Ground state of 9 particles with the Riesz repulsion 1/r² in a 3D quartic trap

9 identical classical particles move in 3 dimensions, each with the energy U = ρ⁴/4 at distance ρ from the centre. Each of the 36 pairs adds v = 1/r², with r the straight-line distance. Enclose the lowest energy E₀ over all configurations.

Bounds are rounded outwards (lower ones down, upper ones up). Gaps come from the printed bounds.

The tangent in r² at r = 1.85 gives v ≥ 0.58436 − 0.085372r² (rounded outwards). As Σ_pairs r² ≤ 9 Σρ², each particle is left with U − 0.768348ρ² ≥ −0.59036, and E₀ ≥ 15.72.

The best of 600 numerical descents (point group D3h), with its particles grouped by ρ, and with distances and energies from the unrounded positions:
particles | ρ | nearest r | ΣU | Σv within
9 | 1.27 to 1.28 | 1.449 | 5.930 | 11.859
The total, verified and rounded up, gives E₀ ≤ 17.789.

Let K(x, x′) = Σ_m K_m(ρ, ρ′) P_m(cos γ), with Legendre polynomials of the angle γ at the centre. If each K_m is a positive semidefinite form in a few functions of ρ, then Σ_ij K, with i = j included, is a sum of squares. Subtracting it and sharing the one-body terms among the pairs gives E₀ ≥ 36 min [v − 2K(x, x′) + W(x) + W(x′)] with W = [U − K(x, x)]/8. With functions adapted to the trial configuration above, a semidefinite program picks K at sampled positions, and the minimum is then bounded rigorously on small cells, and far out by the growth of U. Its dual, the relaxed optimum, is a pair distribution that no configuration need have. The table gives its (uncertified) particle count and mean ρ. Gaps are relative to 9a|v′(a)| = 8.56, with a = 1.45 the median nearest distance.
functions for m = 0, 1, … | relaxed optimum | lower bound | gap | seconds
3 1 | 9 at 1.23 | 15.72 | 24% | 6.4
3 1 1 1 | 9 at 1.25 | 17.425 | 4.3% | 6.9
4 2 2 1 1 1 | 9 at 1.27 | 17.708 | 0.95% | 8.9
5 3 2 2 2 1 1 | 9 at 1.27 | 17.709 | 0.93% | 7.7
5 4 3 3 2 2 1 1 1 0 1 | 9 at 1.27 | 17.739 | 0.58% | 9.5

A harmonic costs nothing on a thin shell where its own sum vanishes. On the trial's largest row, the unrounded angles give Σ_ij P_m(cos γ) = 0, 0.002, 0.45, 1.76, 29.79, 9.54, 0.14, 7.74, 3.8, 18.35 for m = 1 to 10. Of the best kernel's gap of 0.050 (with shares from unrounded values), 40% is the trial's Σ_ij K, led by m = 3 (39%). Passing from sampled positions to whole cells loses 3%, and the rest is pairs above the minimum.

In all, 17.739 ≤ E₀ ≤ 17.789, a gap of 0.58% against the tangent's 24%.